Conditions for an energy difference from 2-RDM bounds: 7 electrons in 6 orbitals of VNO⁺ with its N–O bond stretched to 1.75 Å

VNO⁺, with its N–O bond stretched from 1.17 to 1.75 Å. It lies along z. Bond lengths in Å: V–N 1.71. We keep 7 electrons in 6 localized ROHF/def2-SVP orbitals of the quartet, and freeze the other 30. Filled in the mean field: 1 = πx(V–N), 2 = πy(V–N). Half filled: 3 = px(O), 4 = py(O), 5 = dz²(V). Empty: 6 = πx*(V–N).

H = Σ h_pq E_pq + ½ Σ (pq|rs)(E_pq E_rs − δ_qr E_ps), where E_pq = a_p†a_q + b_p†b_q, and a and b annihilate up and down electrons. Our bounds are for this finite model, defined by these rounded integrals, with h_pq = h_qp, (pq|rs) = (qp|rs) = (rs|pq) and all others zero. All energies are in millihartree.
h11 = −3052, h22 = −3052, h33 = −2900, h44 = −2900, h55 = −2361, h66 = −2305, h13 = −5, h16 = 232, h24 = −5, h36 = −42
(11|11) = 560, (11|22) = 510, (11|33) = 285, (11|44) = 279, (11|55) = 335, (11|66) = 369, (22|22) = 560, (22|33) = 279, (22|44) = 285, (22|55) = 335, (22|66) = 354, (33|33) = 826, (33|44) = 743, (33|55) = 186, (33|66) = 177, (44|44) = 826, (44|55) = 186, (44|66) = 176, (55|55) = 640, (55|66) = 603, (66|66) = 633
(12|12) = 25, (13|13) = 24, (14|14) = 2, (15|15) = 7, (16|16) = 71, (23|23) = 2, (24|24) = 24, (25|25) = 7, (26|26) = 6, (34|34) = 41, (35|35) = 2, (36|36) = 4, (45|45) = 2, (56|56) = 16
(11|13) = −49, (11|16) = −91, (11|24) = −41, (11|36) = 14, (22|13) = −41, (22|16) = −77, (22|24) = −49, (22|36) = 12, (33|13) = 88, (33|16) = −37, (33|24) = 75, (33|36) = 26, (44|13) = 75, (44|16) = −37, (44|24) = 88, (44|36) = 24, (55|13) = −31, (55|16) = 82, (55|24) = −31, (55|36) = −24, (66|13) = −39, (66|16) = 76, (66|24) = −36, (66|36) = −23
(12|14) = −4, (12|23) = −4, (12|26) = −7, (12|34) = 3, (12|46) = 1, (13|16) = 8, (13|24) = 20, (13|36) = 2, (14|23) = 2, (14|26) = 1, (14|34) = 6, (15|35) = −1, (15|56) = 2, (16|24) = 5, (16|36) = −15, (23|26) = 1, (23|34) = 6, (24|36) = 2, (25|45) = −1, (26|46) = −1, (34|46) = 1, (35|56) = −1

Let Δ be the energy of the lowest quintet with 6 electrons less that of the lowest quartet with 7, which is an ionization energy within these orbitals. The difference of two lower bounds only estimates Δ. A rigorous window takes each lower bound against the other state's upper bound, so its width is the sum of the two gaps. Which conditions narrow it? The variational 2-RDM (two-electron reduced density matrix) lower bound, or bootstrap, is a semidefinite program. Its unknowns are the one- and two-body moments (expectation values), and it minimizes ⟨H⟩ under conditions that the true state meets. The moments that it finds, the minimizer, need not be those of any state. They can be taken real, and averaged over spin rotations and the changes of orbitals' signs that leave H unchanged. For an open shell, averaging over rotations makes the program smaller but the bound weaker. We start with the sum rules ⟨N⟩ = 7, ⟨E_pq N⟩ = 7⟨E_pq⟩ and ⟨S²⟩ = 15/4 for the quartet, or ⟨N⟩ = 6, ⟨E_pq N⟩ = 6⟨E_pq⟩ and ⟨S²⟩ = 6 for the quintet, and with ⟨O†O⟩ ≥ 0 for every O that removes two electrons (the P condition), adds two (Q) or moves one (G). At each step we try further conditions, going on to larger ones, up to a limit, if none gains much. We shortlist them by their results, and from that list keep for both states the cheapest that narrows the window at least three quarters as much as the best. Where a cost differs between the states we give the larger.

For orbital 1, say, α1 = a1†a1, β1 = b1†b1, α1′ = 1 − α1, n1 = E11, m1 = 2 − n1, q1 = n1 − 1, S1 is its spin, and z1, s1 and d1 project on zero, single and double occupation. Numbers are computed in floating point unless they are called proved. Proved bounds are rounded outwards. Unproved energies and gains can be off by 1 in their last digit, as we round them so that they add up. Working uses the printed numbers, an expectation value given without working uses the unrounded moments, and a 0 may be a small number rounded.

The upper bounds come from trial states. Their main configurations are given as the number of electrons in each orbital, with their weights rounded down.
With 7 electrons, the lowest quartet eigenvector is at −12665.221, with 221110 99.0%, 021112 0.56%, 121111 0.25%, 120112 0.03%, 112210 0.02%, 220111 0.02%.
With 6 electrons, the lowest quintet eigenvector is at −12083.073, with 211110 96.3%, 111111 3.1%, 112110 0.44%, 210111 0.06%.
They put Δ at 582.148.

Step 1. P, Q and G leave gaps of 4.647 and 1.246. So the difference of the two lower bounds has an error of +3.401, and the window on Δ has width 5.893.

We look at the quartet. We show a few of the moments, rounded, in units of 10⁻⁴. We mostly pick ones that differ a lot from the trial state's, or that a test below depends on.
moment | meaning | trial state | minimizer
d6 | πx*(V–N) doubly occupied | 60 | 156
m1 | holes in πx(V–N) | 150 | 383
n6 | electrons in πx*(V–N) | 152 | 418
m1n6 | holes in πx(V–N) times electrons in πx*(V–N) | 264 | 681
S4·S6 | spin correlation of py(O) and πx*(V–N) | 5 | 91
E61 | an electron from πx(V–N) to πx*(V–N) | 612 | 898
E61² | a pair from πx(V–N) to πx*(V–N) | −1500 | −2240
Against the trial state, the minimizer changes the terms of H that move no electrons by +11.41. Among the others, it saves most on moving a pair from πx(V–N) to πx*(V–N) (−5.25), then an electron from πx(V–N) to πx*(V–N) (−3.93), then an electron from πx(V–N) to px(O) (−2.14).

To find the numbered tests, we scan thousands of simple inequalities at the minimizer, and pick a few that it breaks, favouring short ones with a large estimated gain.

(1) The spin of py(O) can couple to πx*(V–N) only while that holds one electron, and S4·S6 is −¾ in a singlet and ¼ in a triplet. So S4·S6 ≤ ¼ s6.
⟨¼ s6 − S4·S6⟩ = ¼(106) − 91 = −64.5, which is impossible. The trial state gives 2.8.

(2) An odd number of electrons in πx(V–N), py(O) and πx*(V–N) leaves a net spin. With Y = m1 + q4 − n6 and T = S1 − S4 + S6, Y + 2Tz is odd, so its square is at least 1, and averaging over rotations gives 3Y² + 4T² ≥ 3.
⟨Y²⟩ = ⟨1 + m1 + n6 + 2 z1 − s4 + 2 d6 + 2 m1q4 − 2 m1n6 − 2 q4n6⟩ = 10000 + 383 + 418 + 2(137) − 9927 + 2(156) + 2(30) − 2(681) − 2(32) = 94
⟨T²⟩ = ⟨¾ s1 + ¾ s4 + ¾ s6 − 2 S1·S4 + 2 S1·S6 − 2 S4·S6⟩ = ¾(109) + ¾(9927) + ¾(106) − 2(42) + 2(−54) − 2(91) = 7232.5
⟨3Y² + 4T² − 3⟩ = 3(94) + 4(7232.5) − 30000 = −788, which is impossible. The trial state gives 83.

We look at the quintet.
moment | meaning | trial state | minimizer
d6 | πx*(V–N) doubly occupied | 1 | 19
s2 | πy(V–N) singly occupied | 10000 | 9945
q5n6 | excess electrons in dz²(V) times electrons in πx*(V–N) | 0 | −79
S1·S3 | spin correlation of πx(V–N) and px(O) | 3 | 41
E61² | a pair from πx(V–N) to πx*(V–N) | −149 | −803
Against the trial state, the minimizer changes the terms of H that move no electrons by −1.51. Among the others, it saves most on moving a pair from πx(V–N) to πx*(V–N) (−4.65).

(3) X = q5 + n6, the electrons in dz²(V) and πx*(V–N) less 1, takes integer values, so X² ≥ X.
⟨X⟩ = ⟨q5 + n6⟩ = −38 + 340 = 302
⟨X²⟩ = ⟨1 + n6 − s5 + 2 d6 + 2 q5n6⟩ = 10000 + 340 − 9956 + 2(19) + 2(−79) = 264
⟨½X(X − 1)⟩ = ½(264) − ½(302) = −19, which is impossible. The trial state gives 0.6.

Erdahl's T1 condition is ⟨O†O + OO†⟩ ≥ 0 for any sum O of products of three annihilators. The three-body terms cancel. T2 is like T1, but for products of a creator followed by two annihilators. Braces limit O to some orbitals. Three sets in braces give the orbitals for each of O's three factors. Doublet or quartet limits O to that spin. We can ask that a few orbitals have a positive reduced density matrix, with only the electron numbers and spins that the other orbitals can complete. Its higher moments are new unknowns, shared with any other condition on those orbitals.
A condition's cost is its number of Lagrange multipliers: one for an equation or inequality, and r(r + 1)/2 for each spin block with r rows, which makes 2034 for P, Q and G. Its gain is the rise in the bound when we add it and solve again.
To search for good orbitals for a type of condition, we estimate the gains of many choices for one state, solve with up to three of the most promising, and list the best for that state. Other candidates may just take the orbitals of a numbered test. In all we solve with 24 conditions, and list 13.
condition | cost | quartet's gain | quintet's gain | error | width
(1) alone | 1 | 0.165 | 0.000 | +3.236 | 5.728
(3) alone | 1 | 0.000 | 0.240 | +3.641 | 5.653
density matrix of {4,6} | 14 | 0.165 | 0.005 | +3.241 | 5.723
density matrix of {5,6} | 14 | 0.147 | 0.240 | +3.494 | 5.506
T1 on {1,5,6} | 37 | 0.350 | 0.000 | +3.051 | 5.543
T1 on {1,3,6} | 37 | 0.135 | 0.090 | +3.356 | 5.668
quartet T1 on {1,2,3,4,5} | 55 | 0.000 | 0.000 | +3.401 | 5.893
(2) for every choice of orbitals | 60 | 0.212 | 0.000 | +3.189 | 5.681
T1 on {1,3}{4,6}{5,6} | 126 | 0.531 | 0.046 | +2.916 | 5.316
T1 on {1,4,5,6} | 220 | 0.764 | 0.092 | +2.729 | 5.037
density matrices of {1,3,6}, {1,4,6} and {1,5,6} | 228 | 2.710 | 1.030 | +1.721 | 2.153
T2 on {2,4,5}†{1,6}{3,6} | 276 | 0.871 | 0.115 | +2.645 | 4.907
T1 on {1,3,6}{1,3,6}{2,4,6} | 328 | 0.722 | 0.181 | +2.860 | 4.990
We keep the density matrices of {1,3,6}, {1,4,6} and {1,5,6}, and the gaps become 1.937 and 0.216.

Step 2. The quartet has the larger gap. The unit is now 10⁻⁵.
moment | meaning | trial state | minimizer
m2 | holes in πy(V–N) | 46 | 959
s3 | px(O) singly occupied | 99899 | 99472
s4 | py(O) singly occupied | 99959 | 99405
q3q4 | excess electrons in px(O) times excess electrons in py(O) | 17 | −317
E31E42 | electrons from πx(V–N) to px(O) and from πy(V–N) to py(O) | −1507 | −6872

The negative eigenvalues of the whole T1 matrix, over spin orbitals, add up to −2721 in those units, with most weight on products of the orbitals 126 (20%), 345 (11%), 334 (11%) and 344 (9%). Those of T2 add up to −13316, led by 3†16 (5%), 4†16 (4%), 2†33 (4%) and 3†25 (3%).

(4) The spin of dz²(V) can couple to px(O) only while that holds one electron. So S3·S5 ≤ ¼ s3.
⟨¼ s3 − S3·S5⟩ = ¼(99472) − 24897 = −29, which is impossible. The trial state gives 0.

(5) X = q3 + q4, the electrons in px(O) and py(O) less 2, takes integer values, so X² ≥ X.
⟨X⟩ = ⟨q3 + q4⟩ = 270 + 584 = 854
⟨X²⟩ = ⟨2 − s3 − s4 + 2 q3q4⟩ = 200000 − 99472 − 99405 + 2(−317) = 489
⟨½X(X − 1)⟩ = ½(489) − ½(854) = −182.5, which is impossible. The trial state gives 76. Mixing in 182.5/258.5 ≈ 71% of the trial state would repair it, so alone it can close at most that much of the gap.

T2′ extends T2 by letting each of its two squares add its own single annihilators, on any of the same orbitals, to O.
We solve with 19 conditions, and list 10.
condition | cost | quartet's gain | quintet's gain | error | width
(4) alone | 1 | 0.009 | 0.000 | +1.712 | 2.144
(5) alone | 1 | 0.093 | 0.000 | +1.628 | 2.060
quartet T1 on {1,2,3,4} | 10 | 0.000 | 0.000 | +1.721 | 2.153
T1 on {2}{6}{1,3} | 13 | 0.068 | 0.014 | +1.667 | 2.071
density matrix of {3,5} | 14 | 0.017 | 0.008 | +1.712 | 2.128
(5) for every choice of orbitals | 15 | 0.098 | 0.000 | +1.623 | 2.055
T2′ on {3,5} | 81 | 0.000 | 0.000 | +1.721 | 2.153
T1 on {2,4}{1,3,6}{1,3,6} | 192 | 0.408 | 0.057 | +1.370 | 1.688
quartet T1 | 210 | 0.000 | 0.000 | +1.721 | 2.153
T1 on {1,2,3,4} | 220 | 0.168 | 0.009 | +1.562 | 1.976
We keep T1 on {2,4}{1,3,6}{1,3,6}, and the gaps become 1.529 and 0.159.

Step 3. The quartet has the larger gap. The unit is now 10⁻⁴.
moment | meaning | trial state | minimizer
m2 | holes in πy(V–N) | 5 | 102
s3 | px(O) singly occupied | 9990 | 9929
q3q4 | excess electrons in px(O) times excess electrons in py(O) | 2 | −30
E12E43 | electrons from πy(V–N) to πx(V–N) and from px(O) to py(O) | −2 | −70
E31E42 | electrons from πx(V–N) to px(O) and from πy(V–N) to py(O) | −151 | −567

(6) This tests the amplitude for moving two electrons from πy(V–N) and px(O) to πx(V–N) and py(O) with the T2 operators u = E45a2, v = E35a1 and w = E15a3, writing (u,v) for ⟨u†v + vu†⟩.
(u,u) = ⟨½ − ½ q4 + ½ q5 + ½ m2q4 − ½ m2q5 − ½ q4q5 − 2 S4·S5⟩ = 5000 − ½(40) + ½(−9) + ½(16) − ½(28) − ½(−5) − 2(2489) = −6, which is already impossible
(v,v) = ⟨½ − ½ q3 + ½ q5 + ½ m1q3 − ½ m1q5 − ½ q3q5 − 2 S3·S5⟩ = 5000 − ½(50) + ½(−9) + ½(37) − ½(−12) − ½(9) − 2(2481) = 28.5
(w,w) = ⟨½ − ½ q3 − ½ q5 + ½ m1q3 + ½ m1q5 + ½ q3q5 − 2 S1·S5⟩ = 5000 − ½(50) − ½(−9) + ½(37) + ½(−12) + ½(9) − 2(−7) = 5010.5
(u,v) = ⟨−½ E12E43⟩ = −½(−70) = 35
(u,w) = ⟨−½ E41E32⟩ = −½(562) = −281
(v,w) = ⟨−½ E31²⟩ = −½(−10) = 5
For O = 19u − 10v + w, (O,O) = 361(−6) + 100(28.5) + 5010.5 − 380(35) + 38(−281) − 20(5) = −18383.5, which is impossible. The trial state gives 3426.

(7) An odd number of electrons in πx(V–N) and πx*(V–N) leaves a net spin. With Y = m1 − 2 q3 − 2 q4 − n6 + 1 and T = S1 + S6, Y + 2Tz is odd, so 3Y² + 4T² ≥ 3.
⟨Y²⟩ = ⟨9 + 3 m1 − 4 q3 − 4 q4 − n6 + 2 z1 − 4 s3 − 4 s4 + 2 d6 − 4 m1q3 − 4 m1q4 − 2 m1n6 + 8 q3q4 + 4 q3n6 + 4 q4n6⟩ = 90000 + 3(207) − 4(50) − 4(40) − 228 + 2(72) − 4(9929) − 4(9959) + 2(73) − 4(37) − 4(31) − 2(333) + 8(−30) + 4(16) + 4(41) = 9821
⟨T²⟩ = ⟨¾ s1 + ¾ s6 + 2 S1·S6⟩ = ¾(64) + ¾(81) + 2(−18) ≈ 73
⟨3Y² + 4T² − 3⟩ = 3(9821) + 4(73) − 30000 = −245, which is impossible. The trial state gives 120. So alone it can close at most 245/365 ≈ 67% of the gap.

We solve with 13 conditions, and list 6.
condition | cost | quartet's gain | quintet's gain | error | width
(7) alone | 1 | 0.060 | 0.000 | +1.310 | 1.628
T1 on {3,5,6} | 37 | 0.027 | 0.000 | +1.343 | 1.661
density matrix of {1,3,4} | 76 | 0.586 | 0.003 | +0.787 | 1.099
T2′ on {1,2} | 81 | 0.000 | 0.000 | +1.370 | 1.688
T2 on {1,3,4}†{5}{1,2,3} | 216 | 0.141 | 0.000 | +1.229 | 1.547
T1 on {4,5}{1,3,6}{2,4,5} | 345 | 0.165 | 0.031 | +1.236 | 1.492
We keep the density matrix of {1,3,4}, and the gaps become 0.943 and 0.156.

Step 4. The quartet has the larger gap.
moment | meaning | trial state | minimizer
m2 | holes in πy(V–N) | 5 | 47
s4 | py(O) singly occupied | 9996 | 9982
S2·S4 | spin correlation of πy(V–N) and py(O) | 0 | −18
E63q5 | an electron from px(O) to πx*(V–N), times excess electrons in dz²(V) | 0 | 27
E31E42 | electrons from πx(V–N) to px(O) and from πy(V–N) to py(O) | −151 | −475

(8) The spin of dz²(V) can couple to py(O) only while that holds one electron. So S4·S5 ≤ ¼ s4.
⟨¼ s4 − S4·S5⟩ = ¼(9982) − 2498 = −2.5, which is impossible. The trial state gives 0.2.

(9) This tests the amplitude for moving an electron from px(O) to πx*(V–N) with the T2 operators u = E45a6 and v = E45a3.
(u,u) = ⟨½ + ½ q4 − ½ q5 − ½ q4q5 − ½ q4n6 + ½ q5n6 − 2 S4·S5⟩ = 5000 + ½(8) − ½(1) − ½(1) − ½(14) + ½(−13) − 2(2498) = −6.5, which is already impossible
(v,v) = ⟨½ − ½ q3q4 + ½ q3q5 − ½ q4q5 − 2 S4·S5⟩ = 5000 − ½(−5) + ½(4) − ½(1) − 2(2498) = 8
(u,v) = ⟨−½ E63q4 + ½ E63q5⟩ = −½(−6) + ½(27) = 16.5
For O = 2u − v, (O,O) = 4(−6.5) + 8 − 4(16.5) = −84, which is impossible. The trial state gives 17.4.

We solve with 27 conditions, and list 10. From a long list like this one we also drop some at random, but never the best of all for that state.
condition | cost | quartet's gain | quintet's gain | error | width
(9) with any coefficients | 3 | 0.046 | 0.000 | +0.741 | 1.053
density matrix of {4,5} | 14 | 0.017 | 0.000 | +0.770 | 1.082
quartet T1 | 210 | 0.000 | 0.000 | +0.787 | 1.099
T1 on {4,5}{1,3,6}{2,4,5} | 345 | 0.150 | 0.029 | +0.666 | 0.920
T2′ on {2,4,5} | 606 | 0.058 | 0.000 | +0.729 | 1.041
T1 on {2,3,4,5,6} | 875 | 0.083 | 0.021 | +0.725 | 0.995
T2′ on {1,2,3,4}†{2,3}{2,3,4} | 898 | 0.306 | 0.000 | +0.481 | 0.793
all of T1 | 2695 | 0.175 | 0.029 | +0.641 | 0.895
T2′ on {1,2,3,4} | 2928 | 0.341 | 0.003 | +0.449 | 0.755
T2′ on {1,2,3,4,6}†{2,3}{2,3,4,5} | 2953 | 0.357 | 0.000 | +0.430 | 0.742
We keep T2′ on {1,2,3,4}†{2,3}{2,3,4}, and the gaps become 0.637 and 0.156.

Step 5. The quartet has the larger gap.
moment | meaning | trial state | minimizer
m2 | holes in πy(V–N) | 5 | 25
n6 | electrons in πx*(V–N) | 152 | 181
q5 | excess electrons in dz²(V) | 0 | −5
E63q5 | an electron from px(O) to πx*(V–N), times excess electrons in dz²(V) | 0 | 27
E31E42 | electrons from πx(V–N) to px(O) and from πy(V–N) to py(O) | −151 | −290

(10) This tests the amplitude for moving an electron from px(O) to πx*(V–N) with the T2 operators u = b3†a5b5 and v = b6†a5b5.
(u,u) = ⟨β3′α5β5 + β3α5′β5′⟩ = ⟨½ − ½ s5 − ½ q3q5⟩ = 5000 − ½(9986) − ½(2) = 6
(v,v) = ⟨α5β5β6′ + α5′β5′β6⟩ = ⟨½ + ½ q5 − ½ s5 − ½ q5n6⟩ = 5000 + ½(−5) − ½(9986) − ½(−16) = 12.5
(u,v) = ⟨b6†b3 − b6†b3α5 − b6†b3β5⟩ = ⟨−½ E63q5⟩ = −½(27) = −13.5
For O = u + v, (O,O) = 6 + 12.5 + 2(−13.5) = −8.5, which is impossible. The trial state gives 0.

(11) This tests the amplitude for moving an electron from px(O) to πx*(V–N) with the T2′ operators u = q5a1, v = E36a1 and w = n6a1.
(u,u) = ⟨1 − s5⟩ = 10000 − 9986 = 14
(v,v) = ⟨½ m1 + ½ n6 + ½ m1q3 − ½ m1n6 − ½ q3n6 − 2 S3·S6⟩ = ½(164) + ½(181) + ½(5) − ½(289) − ½(−8) − 2(8) = 18.5
(w,w) = ⟨n6 + 2 d6⟩ = 181 + 2(67) = 315
(u,v) = ⟨E63q5⟩ = 27
(u,w) = ⟨q5n6⟩ = −16
(v,w) = ⟨E63n6 + ½ E63m1⟩ = 19 + ½(35) = 36.5
For O = 9u − 8v + w, (O,O) = 81(14) + 64(18.5) + 315 − 144(27) + 18(−16) − 16(36.5) = −2127, which is impossible. The trial state gives 688.

We solve with 10 conditions, and list 8.
condition | cost | quartet's gain | quintet's gain | error | width
T1 on {5}{5}{3,6} | 3 | 0.075 | 0.000 | +0.406 | 0.718
T2 on {3,6}†{5}{5} | 3 | 0.012 | 0.000 | +0.469 | 0.781
(11) with any coefficients | 6 | 0.052 | 0.000 | +0.429 | 0.741
density matrix of {3,5,6} | 76 | 0.136 | 0.017 | +0.362 | 0.640
density matrices of {1,3,5}, {2,3,5}, {3,4,5} and {3,5,6} | 304 | 0.151 | 0.023 | +0.353 | 0.619
all of T1 | 2695 | 0.124 | 0.029 | +0.386 | 0.640
T2′ on {1,3,5,6} | 2928 | 0.157 | 0.031 | +0.355 | 0.605
T2′ on {2,3,4,5,6}†{1,3,6}{2,3,5,6} | 7363 | 0.173 | 0.017 | +0.325 | 0.603
We keep the density matrix of {3,5,6}, and the gaps become 0.501 and 0.139.

For comparison, P, Q and G would leave 3.324 and 0.998 with all of T1 at a cost of 2695, or 0.200 and 0.074 with all of T2′ at a cost of 30201.

For the member of the multiplet with Sz = S, which S₊ annihilates, instead of the average over rotations, P, Q and G alone would cost 5772 and leave an energy gap of 0.281 for the quartet and 0.000 for the quintet.

For the conditions that we kept, the Lagrange multipliers write H as a constant plus terms with nonnegative expectation values (a sum-of-squares certificate, too long to print). Rounding them and the trial states, checking in exact arithmetic and rounding the result outwards proves −12665.722 ≤ E(quartet) ≤ −12665.221 and −12083.213 ≤ E(quintet) ≤ −12083.073.
So 582.008 ≤ Δ ≤ 582.649.